A ring of 23 squares around 1/4 of a flux quantum

· · A B C · ·
D E F G H I ·
J K ○ ○ ○ L ·
M N O P Q R S
· T U V W · ·

A flux f = 1/4 threads the hole ○, and the lettered unit squares are field-free, with Neumann walls. Bound the lowest eigenvalue λ₁ of the continuum magnetic Laplacian.

Bounds, including those on the difference between two levels, are rounded outwards (lower ones down, upper ones up). Gaps and that difference come from the printed bounds.

For an upper bound, let ψ have constant modulus, and let its phase change only across the strips from the hole to the outside: L of length 1; AF, BG, CH, JK, OU, PV and QW of length 2. They add like resistors, to Σ1/length = 9/2, so λ₁ ≤ (π/2)²/(23×9/2) ≤ 0.0239.

From below, split ψ into its means on the squares and a remainder, which costs at least π². That gives 1/λ₁ ≤ 1/a + 1/π², where a is the lowest level of the squares' graph Laplacian, with the phase π/2 on NO and TU. Less 0.0111, that matrix has these Gaussian pivots:

square | neighbours | diagonal | pivot
A | B F | 1.9889 | 1.989
B | A C G | 2.9889 | 2.486
C | B H | 1.9889 | 1.587
D | E J | 1.9889 | 1.989
E | D F K | 2.9889 | 2.486
F | A E G | 2.9889 | 1.956
G | B F H | 2.9889 | 1.682
H | C G I | 2.9889 | 1.290
I | H L | 1.9889 | 1.214
J | D K M | 2.9889 | 2.336
K | E J N | 2.9889 | 1.676
L | I R | 1.9889 | 1.141
M | J N | 1.9889 | 1.369
N | K M O T | 3.9889 | 2.068
O | N P U | 2.9889 | 2.505
P | O Q V | 2.9889 | 2.590
Q | P R W | 2.9889 | 2.603
R | L Q S | 2.9889 | 1.705
S | R | 0.9889 | 0.402
T | N U | 1.9889 | 1.378
U | O T V | 2.9889 | 1.403
V | P U W | 2.9889 | 1.348
W | Q V | 1.9889 | 5.7×10⁻⁵

All 23 are positive, so a > 0.0111 and λ₁ ≥ 0.0110. On Crouzeix–Raviart triangles of diameter h:

h | edges | Liu's bound | linear Ritz | gap/Ritz | time
1 | 154 | 0.0123 | 0.0156 | 21% | 30 ms
1/2 | 584 | 0.0131 | 0.0145 | 9.7% | 60 ms
1/4 | 2272 | 0.01354 | 0.01407 | 3.8% | 0.1 s
1/8 | 8960 | 0.01369 | 0.01391 | 1.6% | 0.6 s

Given Liu's bound on a higher level, Lehmann–Goerisch with quartic elements encloses two.

f | graph bound | given | λ₁ | λ₂ | strips' bound
1/16 | 0.000702 | λ₃ ≥ 0.246 | 0.0008713 to 0.0008714 | 0.1865 to 0.1866 | π²/6624 ≤ 0.00149
1/8 | 0.00279 | λ₃ ≥ 0.268 | 0.003479 to 0.003480 | 0.1663 to 0.1664 | π²/1656 ≤ 0.00596
1/4 | 0.0110 | λ₃ ≥ 0.318 | 0.01380 to 0.01381 | 0.1256 to 0.1257 | π²/414 ≤ 0.0239
3/8 | 0.0241 | λ₃ ≥ 0.365 | 0.03031 to 0.03032 | 0.09020 to 0.09022 | π²/184 ≤ 0.0537
7/16 | 0.0313 | λ₃ ≥ 0.383 | 0.03978 to 0.03979 | 0.07594 to 0.07596 | 49π²/6624 ≤ 0.0731
1/2 | 0.0353 | λ₃ ≥ 0.39 | 0.04539 to 0.04540 | 0.06873 to 0.06874 | 2π²/207 ≤ 0.0954

At f = 1/2 they avoid crossing by 0.0233 to 0.0234, and the lower quartic state has these probabilities, in percent and uncertified:

  ·   · 3.4 2.4 1.5   ·   ·
7.0 5.9 4.0 2.3 0.9 0.1   ·
7.4 6.9   ○   ○   ○ 0.4   ·
7.7 7.3 6.6 5.3 3.5 1.7 1.5
  · 7.4 6.7 5.6 4.5   ·   ·